The ground-state spin of spins 3/2 on a triangle of triangles

All 9 sites have spin s = 3/2. H = Σ J Sᵢ·Sⱼ over 12 bonds:
J = 2 on 1–9, 3–4, 6–7
J = 1 on 1–2, 1–3, 2–3, 4–5, 4–6, 5–6, 7–8, 7–9, 8–9
Without diagonalizing, which total spin from 1/2 to 27/2 has the least energy E(S)? M is the total Sᶻ.

Bounds are rounded outwards (lower ones down, upper ones up). Differences and the percentage come from the printed bounds.

Lieb–Mattis fails on the loop 1–2–3–1, with its 3 antiferromagnetic bonds. A best collinear state turns 3, 6, 9 down and frustrates 1–2, 4–5, 7–8, for an energy −33.75 + 2×6.75 = −20.25 and |M| = 9/2. Others tie with it at |M| = 3/2.

S(A) sums the spins on the sites A, and a ⊗ b → c gives the sizes of two spins and of their sum. In a coupled state Sᵢ acts as gᵢS(A) (projection theorem), with g = 1 at first. Joining A to B adds the energy K times the product S(A)·S(B), where K = Σ J gᵢgⱼ over the bonds between them:
  Align S(2,9) to 3: g = 1/2.
  S₁ with S(2,9), 3/2 ⊗ 3 → 3/2: product (3.75 − 3.75 − 12)/2 = −6, K = 1×(1/2) + 2×(1/2) = 1.5, energy −9; g scales by (3.75 − 6)/3.75 = −3/5 and 8/5.
  S(1,2,9) with S₈, 3/2 ⊗ 3/2 → 1: product (2 − 3.75 − 3.75)/2 = −2.75, K = 1×(4/5) = 0.8, energy −2.2; g scales by 1/2 and 1/2.
  S(1,2,8,9) with S₆, 1 ⊗ 3/2 → 5/2: product (8.75 − 2 − 3.75)/2 = 1.5, K = 0, energy 0; g scales by (2 + 1.5)/8.75 = 2/5 and 3/5.
  S(1,2,6,8,9) with S₇, 5/2 ⊗ 3/2 → 1: product (2 − 8.75 − 3.75)/2 = −5.25, K = 2×(3/5) + 1×(1/5) + 1×(4/25) = 1.56, energy −8.19; g scales by (8.75 − 5.25)/2 = 7/4 and −3/4.
  S(1,2,6,7,8,9) with S₅, 1 ⊗ 3/2 → 1/2: product (0.75 − 2 − 3.75)/2 = −2.5, K = 1×(21/20) = 1.05, energy −2.625; g scales by (2 − 2.5)/0.75 = −2/3 and 5/3.
  S(1,2,5…9) with S₃, 1/2 ⊗ 3/2 → 2: product (6 − 0.75 − 3.75)/2 = 0.75, K = 1×(7/50) + 1×(−14/75) = −7/150, energy −0.035; g scales by (0.75 + 0.75)/6 = 1/4 and 3/4.
  S(1,2,3,5…9) with S₄, 2 ⊗ 3/2 → 1/2: product (0.75 − 6 − 3.75)/2 = −4.5, K = 2×(3/4) + 1×(5/12) + 1×(−7/40) = 209/120, energy −7.8375.
So min E ≤ −9 − 2.2 − 8.19 − 2.625 − 0.035 − 7.8375 = −29.8875, with S = 1/2. A matrix-product state certifies E(1/2) ≤ −31.49. Any sector with a lower bound above that is out.

Split H − 4.5M into solvable pieces, whose minima add up to a lower bound. M′ is a piece's own M:
  2 S₁·S₉ − 2M′ is least at 3/2 ⊗ 3/2 → 0: 2×(−3.75) − 2×0 = −7.5; likewise S₃·S₄ and S₆·S₇
  0.5 S(1,2,3)² − 2.5M′ is least at spin 3/2: 0.5×3.75 − 2.5×(3/2) = −1.875; likewise S(4,5,6)² and S(7,8,9)²
The pieces' fields total 2.5 + 2 = 4.5 on 1, 3, 4, 6, 7, 9; 2.5 on 2, 5, 8. The field missing on single spins costs at most 3×2×(3/2) = 9. Subtract the squares' s(s+1) terms, 16.875. The sum is −3×7.5 − 3×1.875 − 9 − 16.875 = −54, so at M = S, E(S) ≥ −54 + 4.5S. That reaches −31.49 at S ≈ 5.00, and excludes S ≥ 11/2.

A moment bound minimizes ⟨H⟩ requiring only ⟨O†O⟩ ≥ 0 for spin polynomials O of a given degree (at degree 3, scalars and vectors on connected sites), and that S² acts as S(S+1) in the moments used. Optimality adds two facts about a sector's lowest state: ⟨[H, Sᵢ·Sⱼ×Sₖ]⟩ = 0, and ⟨[O, [H, O]]⟩ ≥ 0 for O = Σ c Sᵢ·Sⱼ. Certified bounds on E(S) (costs are for S = 1/2), with a dash where one wasn't run:
S | multiplets | degree 1 (8 moments, <0.1 s) ≥ | degree 2 (132, <0.1 s) ≥ | + optimality (132, 0.1 s) ≥ | + degree 3 (446, 0.3 s) ≥ | trial ≤
1/2 | 2400 | −39.251 | −32.139 | −32.096 | −31.799 | −31.490
3/2 | 4269 | −38.751 | −31.677 | −31.644 | −31.361 | −30.995
5/2 | 5256 | −37.917 | −30.882 | – | – | –
7/2 | 5300 | −36.751 | −29.716 | – | – | –
9/2 | 4600 | −35.251 | −28.118 | – | – | –
The spins not listed are already excluded.

Degree 1 removes none; degree 2 removes S = 5/2, 7/2 and 9/2; optimality removes none; degree 3 removes S = 3/2. E(1/2) is enclosed to 0.309 (0.98% of 31.49). So the ground state has S = 1/2, and not the collinear 3/2 or 9/2. The lowest level of another spin lies between −31.361 + 31.49 = 0.129 and −30.995 + 31.799 = 0.804 higher. In H − hM, no higher spin crosses before h = 0.129.

Uncertified, symmetrized ⟨Sᵢ·Sⱼ⟩ at S = 1/2 in the last relaxation (trial state in brackets), for one bond of each symmetry class: −1.82 (−1.85) on 1–2, −0.53 (−0.29) on 1–3, −3.22 (−3.25) on 1–9.